Building the Kantorovich potential of four electrons on 10 sites of a simple cubic lattice

A finite lattice model has four electrons, at most one per site. The sites are A (1,2,0), B (1,3,0), C (1,1,1), D (1,2,1), E (1,3,1), F (0,0,2), G (1,0,2), H (1,1,2), J (2,1,2), K (1,2,2). The screened pair energy 120 exp(−r/3)/r is rounded to w = 86, 53, 39, 31, 25, 22, 17, 15, 13, 12, 10, 9 at squared distances r² = 1, 2, 3, 4, 5, 6, 8, 9, 10, 11, 13, 14. The mean occupations are ρ = A 0.4, B 0.2, C 0.6, D 0.6, E 0.3, F 0.2, G 0.3, H 0.5, J 0.4, K 0.5. A plan is a mixture of configurations (lists of occupied sites) with these means, and V is the least mean repulsion of any plan. No quantum state with these occupations has less.

The pair energies are
   B  C  D  E  F  G  H  J  K
A 86 53 86 53 15 17 25 22 31
B    25 53 86  9 10 17 15 25
C       86 31 39 53 86 53 53
D          86 22 25 53 39 86
E             12 13 25 22 53
F                86 53 25 25
G                   86 53 31
H                      86 86
J                         53

Given any potential u on the sites, call a configuration's repulsion minus its sum of u its net energy. If c is the lowest of the 210 net energies, averaging gives V ≥ c + Σ u_i ρ_i. Start from the Fermi–Amaldi potential, 3/4 of Σ_{j≠i} w_ij ρ_j, rounded: u = A 121, B 104, C 151, D 165, E 122, F 92, G 117, H 164, J 123, K 146. The lowest are BCGK, BDFJ, with c = 197 − 104 − 151 − 117 − 146 = −321, so V ≥ −321 + 553.1 = 232.1.

If every lowest configuration has at most k electrons in a set S, but ρ(S) > k, raising u on S by δ gains δ(ρ(S) − k), until a fuller configuration ties. Each step scans many sets for an S with a large gain. It lists the configurations that are lowest, then one that ties with them soonest and its present net energy.
1. S = ACD has ρ = 1.6 but gets 1 from BCGK, BDFJ. ACGK has 2 there, at 238 − 121 − 151 − 117 − 146 = −297, so δ = 24. Now u = (145, 104, 175, 189, 122, 92, 117, 164, 123, 146), c = −345, V ≥ 246.5.
2. S = CDHJK has ρ = 2.6 but gets 2 from ACGK, BCGK, BDFJ. ACJK has 3 there, at 265 − 145 − 175 − 123 − 146 = −324, so δ = 21. Now u = (145, 104, 196, 210, 122, 92, 117, 185, 144, 167), c = −387, V ≥ 259.1.
3. S = DEK has ρ = 1.4 but gets 1 from ACGK, ACJK, BCGK, BCJK, BDFJ. BDGK has 2 there, at 230 − 104 − 210 − 117 − 167 = −368, so δ = 19. Now u = (145, 104, 196, 229, 141, 92, 117, 185, 144, 186), c = −406, V ≥ 266.7.
4. S = ADEGHJ has ρ = 2.5 but gets at most 2 from ACGK, ACJK, BCGK, BCJK, BDFJ, BDGK, CEGK. ADFJ has 3 there, at 209 − 145 − 229 − 92 − 144 = −401, so δ = 5. Now u = (150, 104, 196, 234, 146, 92, 122, 190, 149, 186), c = −416, V ≥ 269.2.
5. S = CDHK has ρ = 2.2 but gets at most 2 from ACGK, ACJK, ADFJ, ADGK, BDFJ, BDGK, CEGK. BCDH has 3 there, at 320 − 104 − 196 − 234 − 190 = −404, so δ = 12. Now u = (150, 104, 208, 246, 146, 92, 122, 202, 149, 198), c = −440, V ≥ 271.6.
6. S = ACDEFGHJ has ρ = 3.3 but gets at most 3 from ACGK, ACJK, ADGK, BCDH, BDGK, CDGK, CEGK. ADFH has 4 there, at 254 − 150 − 246 − 92 − 202 = −436, so δ = 4. Now u = (154, 104, 212, 250, 150, 96, 126, 206, 153, 198), c = −452, V ≥ 272.8.
7. S = BFGJ has ρ = 1.1 but gets 1 from ACGK, ACJK, ADFH, ADGK, ADHJ, BCDH, CDGK, CEGK. BDHJ has 2 there, at 263 − 104 − 250 − 206 − 153 = −450, so δ = 2. Now u = (154, 106, 212, 250, 150, 98, 128, 206, 155, 198), c = −454, V ≥ 273.
8. S = CDEFJ has ρ = 2.1 but gets at most 2 from ACGK, ACJK, ADFH, ADGK, ADHJ, BCDH, BDHJ, CDGK, CEGK. DEFH has 3 there, at 251 − 250 − 150 − 98 − 206 = −453, so δ = 1. Now u = (154, 106, 213, 251, 151, 99, 128, 206, 156, 198), c = −456, V ≥ 273.1.

The lowest configurations can now be mixed into ρ, and such a plan attains the bound:
probability | configuration | repulsion | sum of u
0.2 | ACJK | 53 + 22 + 31 + 53 + 53 + 53 = 265 | 721
0.2 | CEGK | 31 + 53 + 53 + 13 + 53 + 31 = 234 | 690
0.1 | ADFH | 86 + 15 + 25 + 22 + 53 + 53 = 254 | 710
0.1 | ADHJ | 86 + 25 + 22 + 53 + 39 + 86 = 311 | 767
0.1 | BCDH | 25 + 53 + 17 + 86 + 86 + 53 = 320 | 776
0.1 | BDHJ | 53 + 17 + 15 + 53 + 39 + 86 = 263 | 719
0.1 | CDGK | 86 + 53 + 53 + 25 + 86 + 31 = 334 | 790
0.1 | DEFH | 86 + 22 + 53 + 12 + 25 + 53 = 251 | 707
Hence V = 0.2·265 + 0.2·234 + 0.1·254 + 0.1·311 + 0.1·320 + 0.1·263 + 0.1·334 + 0.1·251 = 273.1, which is 95.6 below the mean field, Σ_{i<j} w_ij ρ_i ρ_j = 368.7. Relative to that 95.6, the gap was 43% initially, 15% after step 2, 4.1% after step 4, 0.31% after step 6 and 0.10% after step 7.

An error in the potential leaves the bound valid, at this price:
change | a lowest configuration | change in c | change in Σ u_i ρ_i | loss
u_C + 5 | ACJK | −5 | 3 | 2
u_C − 5 | ADFH | 0 | −3 | 3
u_H + 5 | ADFH | −5 | 2.5 | 2.5
u_H − 5 | ACJK | 0 | −2.5 | 2.5
u_A + 5 | ACJK | −5 | 2 | 3
u_A − 5 | BCDH | 0 | −2 | 2
u_E + 5 | CEGK | −5 | 1.5 | 3.5
u_E − 5 | ACJK | 0 | −1.5 | 1.5